7 repelling beads joined by 11 springs

Classical beads a to g move in three dimensions. Each of the springs ab, ac, af, bc, bd, bf, cd, ce, de, dg, ef has the energy r²/2, and each of the 21 pairs of beads adds 1/r³, r being their distance. Springs can cross. Enclose the lowest energy E₀.

Bounds are rounded outwards (lower ones down, upper ones up), the best c down, and energies in other dimensions up. Gaps come from the printed bounds.

For any w > 0, 1/r³ ≥ m(w) − wr²/2 with m = (5/2)(w/3)^(3/5), and equality at w = 3/r⁵. Giving each pair a weight w leaves Σ m(w) plus a quadratic form in the positions, with the matrix Ω = L − L(w), where L is the springs' graph Laplacian and L(w) that of the weights. So Ω ⪰ 0 proves E₀ ≥ Σ m(w).

Equal weights. The degrees are 3, 4, 4, 4, 3, 3, 1, and det(λ − L) = λ(λ² − 8λ + 14)(λ⁴ − 14λ³ + 67λ² − 124λ + 65). Its lowest nonzero root, 0.8482, must cover the eigenvalue 7w of L(w), so w = 0.1211 (rounded down) and E₀ ≥ 7.65.

Paths. There are 11, 8, 2 pairs at graph distances D = 1, 2, 3. Try w = c/D⁵. By Cauchy–Schwarz a pair's r² is at most D times the sum of r² along a shortest path, so it loads each spring there by c/D⁴, shared equally among such paths. The eight heaviest loads, divided by c, are
dg: 1 + 3/16 + 2/81 = 1.2122
bd: 1 + (7/3)/16 + 1/81 = 1.1582
de: 1 + (11/6)/16 + (1/2)/81 = 1.1208
ef: 1 + (5/3)/16 + (1/2)/81 = 1.1103
cd: 1 + (3/2)/16 + (1/2)/81 = 1.0999
ac: 1 + (4/3)/16 + (1/2)/81 = 1.0895
bf: 1 + (7/6)/16 + (1/2)/81 = 1.0791
ce: 1 + (7/6)/16 = 1.0729
Loads up to 1 keep Ω ⪰ 0, so c ≈ 0.825. The unrounded c gives m ≈ 1.1522, 0.1440, 0.0427 and E₀ ≥ 13.91. Testing Ω directly allows c = 0.874, for 14.40.

Free weights. E is convex in the Gram matrix of the beads, so its minimum in 6 dimensions is easy to find, and its unrounded distances give the best w, here rounded down.
pairs | D | r | w | m
ab | 1 | 1.250 | 0.981 | 1.2784
ac | 1 | 1.299 | 0.811 | 1.1405
af | 1 | 1.282 | 0.865 | 1.1854
bc | 1 | 1.255 | 0.963 | 1.2643
bd | 1 | 1.324 | 0.736 | 1.0760
bf | 1 | 1.299 | 0.811 | 1.1405
cd | 1 | 1.269 | 0.91 | 1.2221
ce | 1 | 1.294 | 0.827 | 1.1539
de | 1 | 1.308 | 0.784 | 1.1175
dg | 1 | 1.307 | 0.786 | 1.1192
ef | 1 | 1.331 | 0.719 | 1.0610
ad | 2 | 2.227 | 0.0548 | 0.2264
ae | 2 | 1.947 | 0.107 | 0.3383
be | 2 | 1.675 | 0.227 | 0.5312
bg | 2 | 2.470 | 0.0326 | 0.1658
cf | 2 | 1.697 | 0.213 | 0.5113
cg | 2 | 2.468 | 0.0327 | 0.1661
df | 2 | 2.002 | 0.0932 | 0.3114
eg | 2 | 2.431 | 0.0353 | 0.1739
ag | 3 | 3.496 | 0.00574 | 0.0585
fg | 3 | 3.240 | 0.00839 | 0.0734
Ω has the diagonal 0.175, 0.249, 0.243, 0.636, 0.301, 0.29, 0.099, and exact elimination finds only the positive pivots 0.175, 0.247, 0.03, 0.04, 0.003, 0.0004. So E₀ ≥ 15.3151. Weights of 14 digits (<0.01 s) give 15.320802, and with the best of 150 descents in 3D,
15.320802 ≤ E₀ ≤ 15.320803.

Relative to the upper bound, the gap is 50% with equal weights, 9.2% with paths, 6.0% with the best c and under 0.0001% with free weights. The relaxed optimum spans 3 dimensions (numerically), with Σx² = 8.16, 1.78, 1.16 along its principal axes. The best energies found in 1D (24.9983) and in 2D (16.5763) obey the same bound.